Exact dimer ground states of a spin-½ chain with one dimer and a lone spin per cell

Each cell n ∈ ℤ has spins aₙ, bₙ and cₙ of length ½ (ħ = 1), in that order. With Tₙ = aₙ + bₙ,

H = D + λV, D = Σₙ 0.5 Tₙ², V = Σₙ [cₙ·Tₙ₊₁ − cₙ·Tₙ].

Singlets on these dimers have energy 0. Bracket the range −λ₋ ≤ λ ≤ λ₊ in which no state is lower.

Bounds are rounded outwards (lower ones down, upper ones up). Percentages come from the printed bounds.

If C is a spin, or a sum of spins, outside a dimer of total spin T, and has length at most ℓ, then −r T²/2 ≤ C·T ≤ ℓ T²/2, with r = 1 for ℓ = ½ and ℓ + 1 otherwise, the triplet being the worst case. H ≥ 0 as long as each dimer's term in D pays for its terms in λV.

For λ > 0, the terms of V, grouped by dimer, obey cₙ₋₁·Tₙ − cₙ·Tₙ ≥ −(1 + 1/2) Tₙ²/2, so λ₊ ≥ 2/3. H is also the sum of the translates of

0.5 T₂² + λ[c₁·T₂ − c₂·T₂],

which on c₁…c₂ first turns negative at |λ| = 0.7071 for total spin 1 (and no sooner for any other), so λ₊ ≥ 0.707.

Any state with ⟨λV⟩ < 0 wins once |λ| > ⟨D⟩/|⟨V⟩|. Trial states that gained little or nothing are left out. As a product state that repeats every two cells, couple a₁ with b₁ to a singlet, so that ⟨a₁·b₁⟩ = −3/4; couple a₂ + b₂ (spin 1) with c₁ to total spin ½, pointing up, so that, for example, ⟨c₁·a₂⟩ = −1/2, ⟨aᶻ₂⟩ = 1/3 and ⟨cᶻ₁⟩ = −1/6; point c₂ up. Per cell this has ⟨D⟩ = 1/2 and ⟨V⟩ = −2/3, so λ₊ ≤ 3/4. The best state of a finite run, with singlets and unpolarized lone spins elsewhere, gives λ₊ ≤ 0.7072 on c₁…c₂ (total spin 1). Sharing each term among its copies in a cluster, equally or optimally, gives these lower bounds on λ₊:

best cluster tried of each length | equal shares | optimized | short of 0.7072 by | time
c₁…c₂ | 0.7071 | 0.7071 | 0.014% | 0.02 s

So 0.7071 ≤ λ₊ ≤ 0.7072. The lower bound comes from the row c₁…c₂, and the upper from the finite run c₁…c₂, by separate certificates that are not printed.

For λ < 0, the terms of −V, grouped by dimer, obey cₙ·Tₙ − cₙ₋₁·Tₙ ≥ −(1 + 1/2) Tₙ²/2, so λ₋ ≥ 2/3. H is also the sum of the translates of

0.5 T₂² + λ[c₁·T₂ − c₂·T₂],

which on c₁…c₂ first turns negative at |λ| = 0.7071 for total spin 1 (and no sooner for any other), so λ₋ ≥ 0.707.

As a product state that repeats every two cells, couple a₁ with b₁ to a singlet, so that ⟨a₁·b₁⟩ = −3/4; couple a₂ + b₂ (spin 1) with c₂ to total spin ½, pointing up, so that, for example, ⟨a₂·c₂⟩ = −1/2, ⟨aᶻ₂⟩ = 1/3 and ⟨cᶻ₂⟩ = −1/6; point c₁ up. Per cell this has ⟨D⟩ = 1/2 and ⟨V⟩ = 2/3, so λ₋ ≤ 3/4. Finite runs give λ₋ ≤ 0.7072 on c₁…c₂ (total spin 1). Clusters give these lower bounds on λ₋:

best cluster tried of each length | equal shares | optimized | short of 0.7072 by | time
c₁…c₂ | 0.7071 | 0.7071 | 0.014% | 0.02 s

So 0.7071 ≤ λ₋ ≤ 0.7072. The lower bound comes from the row c₁…c₂, and the upper from the finite run c₁…c₂, by separate certificates that are not printed.